A two-dimensional donor with Rashba coupling, in a Zeeman field

In effective atomic units, H = ½p² + ½(σ_xp_y − σ_yp_x) − 2σ_z − 1/r, with Pauli matrices σ. Enclose E, the lowest level with J_z = L_z + σ_z/2 = −3/2, in the 2D continuum.

Bounds, including intermediate ones, are rounded outwards (lower ones down, upper ones up). Gaps and percentages come from the printed numbers.

Without the attraction, H₀ has the lowest band ½p² − √((½p_y)² + (½p_x)² + 2²). At its minimum the spin lies along the field, and the energy is E₀ = −2.

Absorbing the coupling into a matrix gauge field costs at most (0.25 + 0.25)/2, so the diamagnetic inequality gives E ≥ −2 − 0.25 − 2 = −4.25. Giving 0.435p² to the attraction puts its lowest level in this sector, n = 3/2, at −(2/9)/0.87. Then the band of H₀ − 0.435p² starts at −2. Together, E ≥ −2.25543. From above, the trial function r e^(−λr) with n, m, spin = 3/2, −1, ↓ has ⟨H⟩ = 0.5λ² − (2/3)λ + 2, and λ = 0.67 gives E ≤ 1.77779.

To prove E ≥ ε, show that H − ε has no negative eigenvalue. For a share t of the kinetic energy, write H − ε = [t(p² + λ²)/2 − 1/r] + W. The bracket is diagonal in the Sturmians, which are Coulomb functions with the common exponent λ and ⟨1/r⟩ = 1. Its entries are tλn − 1, with n = radial nodes + |m| + ½, so only the first few are negative. If W ≥ 0, then W ≥ WP(PWP)⁻¹PW for any projector P (Aronszajn), and with P on a few Sturmians that leaves a finite matrix. For one function φ, with w = ⟨s, Wφ⟩ on each Sturmian s, the determinant changes sign, so that one negative eigenvalue is lifted, if ⟨φ, Wφ⟩ + Σw²/(tλn − 1) < 0. Sturmians left out of a table have w = 0.

Take t = 0.892, λ = 0.5 and ε = −2.133. Then the band of H₀ − 0.446p² starts at −0.5²/0.216 − 0.108·2²/0.5 ≥ −2.02141. That is at least ε + tλ²/2 = −2.0215, so W ≥ 0. For the single Sturmian φ with n, m, spin = 3/2, −1, ↓,
  Wφ = [0.081/r + 2.008 + ½(σ_xp_y − σ_yp_x) − 2σ_z]φ.
The table has each operator's element between s and φ at λ = 1. By scaling, w is their sum with the weights 2.008/0.5 = 4.016, 0.5 and −2/0.5 = −4, plus 0.081 for s = φ.
s (n, m, spin) | overlap | σ_xp_y − σ_yp_x | σ_z | w | tλn − 1 | w²/(tλn − 1)
3/2, −1, ↓ | 3/2 | 0 | −3/2 | 12.105 | −0.331 | −442.69
5/2, −1, ↓ | −√3/2 | 0 | √3/2 | −6.9421 | 0.115 | 419.07
5/2, −2, ↑ | 0 | −√3 | 0 | −0.86603 | 0.115 | 6.5218
The last column and ⟨φ, Wφ⟩ = 12.105 add up to −5.0 < 0. That lifts the bracket's only negative entry, so E ≥ −2.133.

Now P takes all Sturmians with n ≤ N. The upper bound is Rayleigh–Ritz's in the same shells, with its own λ, and both are checked in interval arithmetic.
N | functions | λ | t | lower | upper | gap/binding | seconds, given λ
3/2 | 1 | 0.55 | 0.81 | −2.13 | 1.8 | 43 | 0.008
5/2 | 3 | 0.45 | 0.88 | −2.091899 | −2.091816 | 9.0e-4 | 0.01
7/2 | 5 | 0.45 | 0.87 | −2.0918628 | −2.09185540 | 8.1e-5 | 0.009
11/2 | 9 | 0.5 | 0.73 | −2.09185675 | −2.09185609 | 7.2e-6 | 0.009
15/2 | 13 | 0.6 | 0.51 | −2.091856244 | −2.091856186 | 6.3e-7 | 0.009
The binding energy obeys 0.091856186 ≤ E₀ − E ≤ 0.091856244, and relative gaps use its lower end. The earlier lower bounds fall short of the best upper one by 2350% (diamagnetic inequality), 178% (shared kinetic energy) and 45% (one-function projection).

The best Ritz function's moments (uncertified), with the first trial's in brackets, are ⟨1/r⟩ ≈ 0.185 (0.447), ⟨r⟩ ≈ 6.52 (2.99), ⟨σ_xp_y − σ_yp_x⟩ ≈ −0.0543 (0) and ⟨σ_z⟩ ≈ 0.993 (−1.00). The weights of abs(m) = 1 and 2 are 0.0035 and 0.9965.

Other levels, bounded the same way:
sector | level | lower | upper | level − E ≥ | ≤
J_z = 1/2 | 1 | −4.109479 | −4.109478 | −2.017623 | −2.017621
J_z = −1/2 | 1 | −2.281651 | −2.281650 | −0.189795 | −0.189793
J_z = 3/2 | 1 | −2.250304 | −2.250284 | −0.158448 | −0.158427

The sector's lowest level of H + gσ_z is concave in g, and its slope is the mean ⟨σ_z⟩. So the chords between lower bounds at ±g and E ≤ −2.091856186 enclose that mean.
g | lower at g | lower at −g | mean ≥ | ≤
0.6 | −1.498341635 | −2.688750623 | 0.9891 | 0.9949
0.06 | −2.032291955 | −2.151450246 | 0.99273 | 0.99324
0.006 | −2.085898426 | −2.097814358 | 0.992960 | 0.993029